The equation of state of the site-dependent Hubbard model on the two-leg ladder

Spin-½ electrons move on an infinite one-dimensional lattice with sites A, B, C and D in each cell. Each cell's bonds, with the far end's cell offset in brackets, are of two types:
  α (legs): A–C, B–D, C–A(1), D–B(1), with t = 1
  β (rungs): A–B, C–D, with t = 0.7
Each site has three bonds.

  H = −Σ_bonds t T_ij + Σ_sites U d_i,

with T_ij = Σ_σ (c†_iσ c_jσ + h.c.), n_i = n_i↑ + n_i↓ and d_i = n_i↑ n_i↓. Here U = 6 on A and D; U = −2 on B and C. Let e(n) be the ground-state energy per site at n electrons per site. What do bounds on it prove about the chemical potential, the charge gap at n = 5/4 and phase separation?

Bounds are rounded outwards (lower ones down, upper ones up), and the lines' intercepts down. Percentages come from the printed numbers.

Lower bounds come from Anderson's argument. In a symmetry-averaged state equivalent terms have equal means, so one cell of H − μ Σ n_i has the same mean as any cluster operator h with the same total coefficient for each type of term. That mean is at least the lowest level of h over all particle numbers. The equivalent sites are A ~ D and B ~ C. The coefficients are optimized on the sites A0 C0 D0 A1, and then on A0 B0 C0 D0 A1 B1 C1 D1, there with T_ij and S_i·S_j allowed on further pairs (S_i the spin at i), in 10 s a point. Sites are named by position, so B1 is site B of cell 1. Upper bounds are from matrix-product states of bond dimension up to 56. The gap between the two is given relative to the energy that the upper bound gains over uncorrelated sites, filled at random so as to minimize just the on-site terms.

At n = 5/4, with sites numbered from 1 as listed, the coefficients on four sites, at μ = 1.73, round to
  h = −4(T_12 + T_24)/2 − 1.4 T_23 + 10.56(d_1 + d_4)/2 + 1.44 d_3 − 4 d_2 − 2.7(n_1 + n_4)/2 − 0.76 n_3 − 3.46 n_2.
With 0, 1, 2, … electrons the lowest levels are about 0.00, −5.70, −13.63, −14.75, −15.564, −15.569, −14.54, −10.46, −5.84. The proved minimum gives e ≥ [−15.5692 + 1.73 × 5]/4 = −1.7298. A separate certificate, not shown, has less rounded coefficients, and its own minimum over all particle numbers gives −1.7286.

The table's other lower bounds, including all those on 8 sites, come from separate certificates that are not shown. Unless stated otherwise, what follows uses the better lower bound in each row. Each certificate holds at every density, as a line of slope μ below e(n).
n | lower bound, 4 sites | lower bound, 8 sites | upper bound | uncorrelated sites | gap | the better bound's line
1/8 | −0.3400 | −0.3388 | −0.3318 | −0.1250 | 3.4% | −0.0001 − 2.71n
1/4 | −0.6799 | −0.6776 | −0.6296 | −0.2500 | 13% | −0.1584 − 2.077n
1/2 | −1.3597 | −1.1063 | −1.0519 | −0.5000 | 9.9% | −0.3248 − 1.563n
3/4 | −1.8777 | −1.4713 | −1.4041 | −0.7500 | 10% | −0.5638 − 1.21n
1 | −1.8587 | −1.7584 | −1.7359 | −1.0000 | 3.1% | −1.0844 − 0.674n
5/4 | −1.7286 | −1.5929 | −1.5531 | −1.0000 | 7.2% | −3.0167 + 1.139n
3/2 | −1.1770 | −1.1640 | −1.1572 | −1.0000 | 4.3% | −7.7565 + 4.395n
13/8 | −0.4624 | −0.4335 | −0.4197 | −0.2500 | 8.1% | −10.1982 + 6.009n
7/4 | 0.3232 | 0.3256 | 0.3485 | 0.5000 | 15% | −11.0074 + 6.476n
Exactly, e(0) = 0 and e(2) = 2.

Since e is convex, its slopes on either side of n lie between those of any chords to a lower and a higher density. The best chords give:
  n = 1/8: μ ≥ (−0.3388 − 0)/0.125 ≥ −2.72 and μ ≤ (−0.6296 + 0.3388)/0.125 ≤ −2.32
  n = 1/4: μ ≥ (−0.6776 − 0)/0.25 ≥ −2.72 and μ ≤ (−1.0519 + 0.6776)/0.25 ≤ −1.49
  n = 1/2: μ ≥ (−1.1063 + 0.6296)/0.25 ≥ −1.91 and μ ≤ (−1.7359 + 1.1063)/0.5 ≤ −1.25
  n = 3/4: μ ≥ (−1.4713 + 1.0519)/0.25 ≥ −1.68 and μ ≤ (−1.7359 + 1.4713)/0.25 ≤ −1.05
  n = 1: μ ≥ (−1.7584 + 1.0519)/0.5 ≥ −1.42 and μ ≤ (−1.5531 + 1.7584)/0.25 ≤ 0.83
  n = 5/4: μ ≥ (−1.5929 + 1.7359)/0.25 ≥ 0.57 and μ ≤ (−1.1572 + 1.5929)/0.25 ≤ 1.75
  n = 3/2: μ ≥ (−1.1640 + 1.5531)/0.25 ≥ 1.55 and μ ≤ (−0.4197 + 1.1640)/0.125 ≤ 5.96
  n = 13/8: μ ≥ (−0.4335 + 1.1572)/0.125 ≥ 5.78 and μ ≤ (0.3485 + 0.4335)/0.125 ≤ 6.26
  n = 7/4: μ ≥ (0.3256 + 0.4197)/0.125 ≥ 5.96 and μ ≤ (2 − 0.3256)/0.25 ≤ 6.70
The charge gap at n = 5/4, the jump of the slope, is at most 1.75 − 0.57 = 1.18. Chords cannot show that it is positive.

If two densities coexist, e is linear between them. That rules out these pairs, and any that enclose them:
  1/8 and 1/2: mixed with weights 2/3 and 1/3, they have energy at least −0.5947, but e(1/4) ≤ −0.6296;
  1/4 and 1: mixed with weights 2/3 and 1/3, they have energy at least −1.0379, but e(1/2) ≤ −1.0519;
  3/4 and 5/4: mixed with weights 1/2 and 1/2, they have energy at least −1.5321, but e(1) ≤ −1.7359;
  1 and 3/2: mixed with weights 1/2 and 1/2, they have energy at least −1.4612, but e(5/4) ≤ −1.5531;
  5/4 and 13/8: mixed with weights 1/3 and 2/3, they have energy at least −0.8200, but e(3/2) ≤ −1.1572;
  3/2 and 7/4: mixed with weights 1/2 and 1/2, they have energy at least −0.4192, but e(13/8) ≤ −0.4197;
  13/8 and 2: mixed with weights 2/3 and 1/3, they have energy at least 0.3776, but e(7/4) ≤ 0.3485.

At a given μ the density minimizes e − μn. A line a + sn and a trial value Φ of e − μn then require a + (s − μ)n ≤ Φ.
  At μ = −1 the state with n = 1 reaches −0.7359, so n ≥ (−0.7359 + 0.5638)/(−1.21 + 1) ≥ 0.81 and n ≤ (−0.7359 + 3.0167)/(1.139 + 1) ≤ 1.07.
  At μ = 1 the state with n = 5/4 reaches −2.8031, so n ≥ (−2.8031 + 1.0844)/(−0.674 − 1) ≥ 1.02 and n ≤ (−2.8031 + 7.7565)/(4.395 − 1) ≤ 1.46.
  At μ = 3 the state with n = 3/2 reaches −5.6572, so n ≥ (−5.6572 + 3.0167)/(1.139 − 3) ≥ 1.41 and n ≤ (−5.6572 + 7.7565)/(4.395 − 3) ≤ 1.51.
  At μ = 4.5 the state with n = 3/2 reaches −7.9072, so n ≥ (−7.9072 + 3.0167)/(1.139 − 4.5) ≥ 1.45 and n ≤ (−7.9072 + 10.1982)/(6.009 − 4.5) ≤ 1.52.